Delsarte–Yudin bounds for 20 axes on ℝP² with the softened repulsion 1/(r² + 0.3)²

N = 20 undirected axes in ℝ³ act as classical particles. Two at an angle θ have the distance r = sin θ. The energy E sums 1/(r² + 0.3)² over all 190 pairs, and E₀ is its minimum.

Bounds are rounded outwards (lower ones down, upper ones up). Gaps come from the printed bounds, and shares of the gap are rounded so that they add up.

With t = cos²θ, a pair has f(t) = 1/(1.3 − t)². The zonal polynomials of ℝP² are P₁ = (3t − 1)/2, P₂ = (35t² − 30t + 3)/8, P₃ = (231t³ − 315t² + 105t − 5)/16, P₄ = (6435t⁴ − 12012t³ + 6930t² − 1260t + 35)/128, P₅ = (46189t⁵ − 109395t⁴ + 90090t³ − 30030t² + 3465t − 63)/256, … By the addition theorem, each structure factor S_k = 1 + (1/10) Σ_pairs P_k(t) is a sum of squares. For h = Σ c_k P_k,
E = 200 c₀ − 10 h(1) + Σ_pairs (f − h) + 10 Σ_(k≥1) c_k S_k,
so E₀ ≥ 200 c₀ − 10 h(1) if h ≤ f and c₁, c₂, … ≥ 0.

Where should h touch f? The uniform moments are ⟨t^j⟩ = 1/3, 1/5, 1/7, 1/9, 1/11, … If S₁ to S_m vanished, a particle's 19 partners would have Σ t^j = 20⟨t^j⟩ − 1 = 17/3, 3, 13/7, 11/9, 9/11, … up to j = m. Rule m, the Gauss or Radau quadrature for these sums, puts w partners at each root t of a polynomial. As f's derivatives are nonnegative, its Hermite interpolant there is an h ≤ f. Each has c_k ≥ 0, and proves E₀ ≥ 10 Σ w f. The last column is the rule's own 1 + Σ w P_(m+1)(t), which no real configuration can make negative. All entries are calculated from the unrounded t and w.
m | polynomial | t (w) | f(t) | lower bound | S_(m+1)
1 | 57t − 17 | 0.298 (19) | 0.9965 | 189.3 | −5.7
2 | t(17t − 9) | 0 (8.3), 9/17 (10.7) | 0.5917, 1.684 | 229.3 | −3.9
3 | 49t² − 36t + 3 | 0.096 (11.92), 0.639 (7.08) | 0.6896, 2.288 | 244.21 | −2.1
4 | t(63t² − 56t + 9) | 0 (4.74), 0.211 (8.56), 0.678 (5.7) | 0.5917, 0.8426, 2.587 | 247.550 | 0.53
At m = 5, 231t³ − 189t² + 21t + 1 has a root outside (0, 1). Rule 4 has S₆ = 5.5, S₇ = −1.7, S₈ = 0.47, S₉ = 0.68, S₁₀ = 1.1.

For an explicit h of degree 4, round the nodes to 0, 0.2, 0.2, 0.7, 0.7 (doubled where h is tangent). Calculated unrounded and shown to 4 decimals, f's divided differences are
order 0: 0.5917, 0.8264, 0.8264, 2.7778, 2.7778
order 1: 1.1737, 1.5026, 3.9027, 9.2593
order 2: 1.6449, 4.8001, 10.7132
order 3: 4.5074, 11.8263
order 4: 10.4555
h = 0.5917 + 1.1737t + 1.6449t(t − 0.2) + 4.5074t(t − 0.2)² + 10.4555t(t − 0.2)²(t − 0.7)
= 0.5917 + 0.7322t + 3.1877t² − 6.9937t³ + 10.4555t⁴
= 1.636 + 3.2038 P₁ + 2.0583 P₂ + 0.8674 P₃ + 0.208 P₄.
Here f − h = t(t − 0.2)²(t − 0.7)² f⁽⁵⁾(ξ)/120 ≥ 0, h(1) = 7.9735 and E₀ ≥ 247.4.

Rule 4 violates S₇ ≥ 0. Linear programs go further, with h ≤ f proved in interval arithmetic.
degree | k > 4 held at S_k ≈ 0 | nearest shells t (w) with w ≥ 0.01, uncertified | lower bound | next S_k ≤ −0.002 (k ≤ 18) | seconds
7 | 7 | 0.013 (5.58), 0.228 (7.83), 0.681 (5.59) | 247.672 | S₈ = −1.3 | 0.05
8 | 7, 8 | 0.11 (3.97), 0.266 (5.6), 0.684 (5.47) | 247.775 | S₉ = −0.48 | 0.05
9 | 7, 8, 9 | 0.157 (5), 0.295 (3.86), 0.684 (5.42) | 247.801 | S₁₄ = −0.45 | 0.06
14 | 7, 8, 9, 14 | 0.16 (5.02), 0.297 (3.76), 0.684 (5.42) | 247.801 | S₁₈ = −0.28 | 0.07
18 | 7, 8, 9, 18 | 0.227 (0.09), 0.298 (3.65), 0.684 (5.42) | 247.802 | – | 0.09

The best of 1000 numerical descents has, numerically, the point group D5d and 4 kinds of site (5 + 5 + 5 + 5), with t from 0 to 0.744. Its verified energy gives 247.802 ≤ E₀ ≤ 248.490. Random positions average 330.94, so the correlation energy (the amount that the upper bound saves) is 82.45. Relative to the correlation energy, the gap is 72% at degree 1, 23% at 2, 5.2% at 3, 1.1% at 4, 0.99% at 7, 0.87% at 8, 0.84% at 9, 0.84% at 14 and 0.83% at 18.

Of the remaining gap of 0.688, Σ (f − h) supplies 43.1% (all shares are uncertified, and from unrounded values). Here the trial's pairs are assigned to the relaxed optimum's nearest shell in t:
r | partners, relaxed | partners, trial | share of gap
0.562 | 5.42 | 5.5 | 41.3%
0.838 | 3.65 | 2.5 | 1.0%
0.879 | 0.093 | 2.5 | under 0.1%
0.915 | 4.98 | 3 | 0.2%
0.991 | 2.29 | 3 | 0.6%
1.000 | 2.57 | 2.5 | under 0.1%
The S_k supply 56.9%, with 10.5% from those that the next table leaves out. Forbidding P_k at degree 18 adds the last column to the relative gap. A 0 means zero within the solvers' tolerance.
k | c_k | relaxed S_k | trial S_k | share of gap | loss
1 | 3.15 | 0 | 0.00020 | 0.9% | 152%
2 | 1.97 | 0 | 0.0033 | 9.4% | 60%
3 | 0.798 | 0 | 0.011 | 12.4% | 18%
4 | 0.188 | 0 | 0.060 | 16.5% | 4.0%
5 | 0 | 0.96 | 1.2 | 0% | 0
6 | 0 | 4.1 | 3.4 | 0% | 0
7 | 0.0247 | 0 | 0.20 | 7.2% | 0.16%

No slack term can exceed the gap, so a ground state has every r ≥ 0.32 (by interval bounds on the last f − h; the trial's least is 0.505) and S₁ ≤ 0.688/(10c₁) ≤ 0.022.